A ground-state bootstrap for the XYZ chain

Each site n ∈ ℤ has a spin ½, with Pauli matrices Xₙ, Yₙ, Zₙ, and

H = Σₙ [XₙXₙ₊₁ + 0.5 YₙYₙ₊₁ − 0.25 ZₙZₙ₊₁].

Without a trial state, bound ⟨YₙYₙ₊₁⟩ and the energy per site, e, in every translation-invariant ground state.

Bounds are rounded outwards (lower ones down, upper ones up). Widths and percentages come from the printed bounds.

A ground state is stationary and no local operator A can lower its energy, so ⟨[H, A]⟩ = 0 and ⟨A†[H, A]⟩ ≥ 0. Here

[H, Xₙ] = 2i(−0.5Yₙ₋₁Zₙ − 0.25Zₙ₋₁Yₙ − 0.25YₙZₙ₊₁ − 0.5ZₙYₙ₊₁),
[H, Yₙ] = 2i(Xₙ₋₁Zₙ + 0.25Zₙ₋₁Xₙ + 0.25XₙZₙ₊₁ + ZₙXₙ₊₁),
[H, Zₙ] = 2i(−Xₙ₋₁Yₙ + 0.5Yₙ₋₁Xₙ + 0.5XₙYₙ₊₁ − YₙXₙ₊₁).

A semidefinite program over locally translation-invariant density matrices on three spins gives only ⟨YₙYₙ₊₁⟩ ≥ −1. Each line adds one equation, or the real part of one inequality, rescaled and with its strings translated to the origin. It was picked for its gain and brevity, from up to 12 violated ones tried at that step. Its value at the previous optimum and the program's new bound follow. Any last steps that gained almost nothing are left out.
- A = Y₁ − Y₂ − iZ₁X₂: ⟨11X₁X₂ − Y₁Y₂ + Z₁Z₂ + 4X₁X₃ − Z₁Z₃⟩ ≤ −3 (was 1.00), and now ⟨YₙYₙ₊₁⟩ ≥ −0.943.

Starting afresh from ⟨YₙYₙ₊₁⟩ ≤ 1:
- A = 2X₁ + iZ₁Y₂: ⟨6X₁X₂ + 10Y₁Y₂ − 5Z₁Z₂ + 4Y₁Y₃⟩ ≤ −4 (was 14.00), and now ⟨YₙYₙ₊₁⟩ ≤ 0.429.
- A = X₁ − X₂: ⟨Y₁Y₂⟩ ≤ 0 (was 0.43), and now ⟨YₙYₙ₊₁⟩ ≤ 0.001.

Starting afresh from e ≤ 1.232:
- A = Y₁ − iZ₁X₂: ⟨8X₁X₂ + 3Y₁Y₂ − 2Z₁Z₂ + 4X₁X₃⟩ ≤ −4 (was 12.04), and now e ≤ 0.005.
- A = X₁ − iY₁Z₂ + iZ₁Y₂: ⟨7X₁X₂ + 5Y₁Y₂ − Z₁Z₂ − 8X₁X₃ + 2Y₁Y₃ − Z₁Z₃⟩ ≤ −1 (was 9.15), and now e ≤ −0.353.
- A = 2X₁X₂ + Y₁Y₂ + Z₁Z₂: ⟨8X₁X₂ + 10Y₁Y₂ − 5Z₁Z₂ − 8X₁X₃ − 8Y₁Y₃ + 4Z₁Z₃⟩ ≤ 0 (was 2.76), and now e ≤ −0.372.

The state may be averaged over complex conjugation and over the Pauli strings that commute with H, which settles many equations. With the remaining ones that fit the window (for single strings A within it), and the inequalities of all A on k adjacent spins, the bounds are as follows. Where a smaller program happened to certify slightly more, the tables keep its bound. Widths are those of e, relative to the estimate |e| ≈ 1.01679 from the trial state below.

spins | k | equations | ⟨YₙYₙ₊₁⟩ | e | width / |e| | time
3 | 2 | 0 | −0.936 to −0.060 | −1.035 to −0.416 | 61% | 0.04 s
4 | 3 | 6 | −0.778 to −0.121 | −1.035 to −0.603 | 42% | 0.1 s
5 | 4 | 18 | −0.656 to −0.132 | −1.0193 to −0.714 | 30% | 3 s
6 | 4 | 96 | −0.565 to −0.135 | −1.0193 to −0.784 | 23% | 8 s

A matrix-product state of bond dimension 16 has ⟨YₙYₙ₊₁⟩ = −0.1375 and proves e ≤ −1.01679. On six spins:

conditions | ⟨YₙYₙ₊₁⟩
equations only | −0.804 to 0.822
equations, k = 1 | −0.804 to 0.299
equations, k = 2 | −0.633 to −0.081
equations, k = 3 | −0.566 to −0.135
equations, k = 4 | −0.565 to −0.135
e ≤ −1.01679 only | −0.235 to −0.104
equations, k = 4, e ≤ −1.01679 | −0.173 to −0.136

The interval from commutators, of width 0.430, is 3.3 times wider than the one from the trial energy, of width 0.131. On six spins positivity alone gives e ≥ −1.0193, and commutators add nothing to these digits. Without a trial state, the best bounds are −0.565 ≤ ⟨YₙYₙ₊₁⟩ ≤ −0.135 and −1.0193 ≤ e ≤ −0.784. They come from the first table's row for six spins. The programs' certificates are not printed.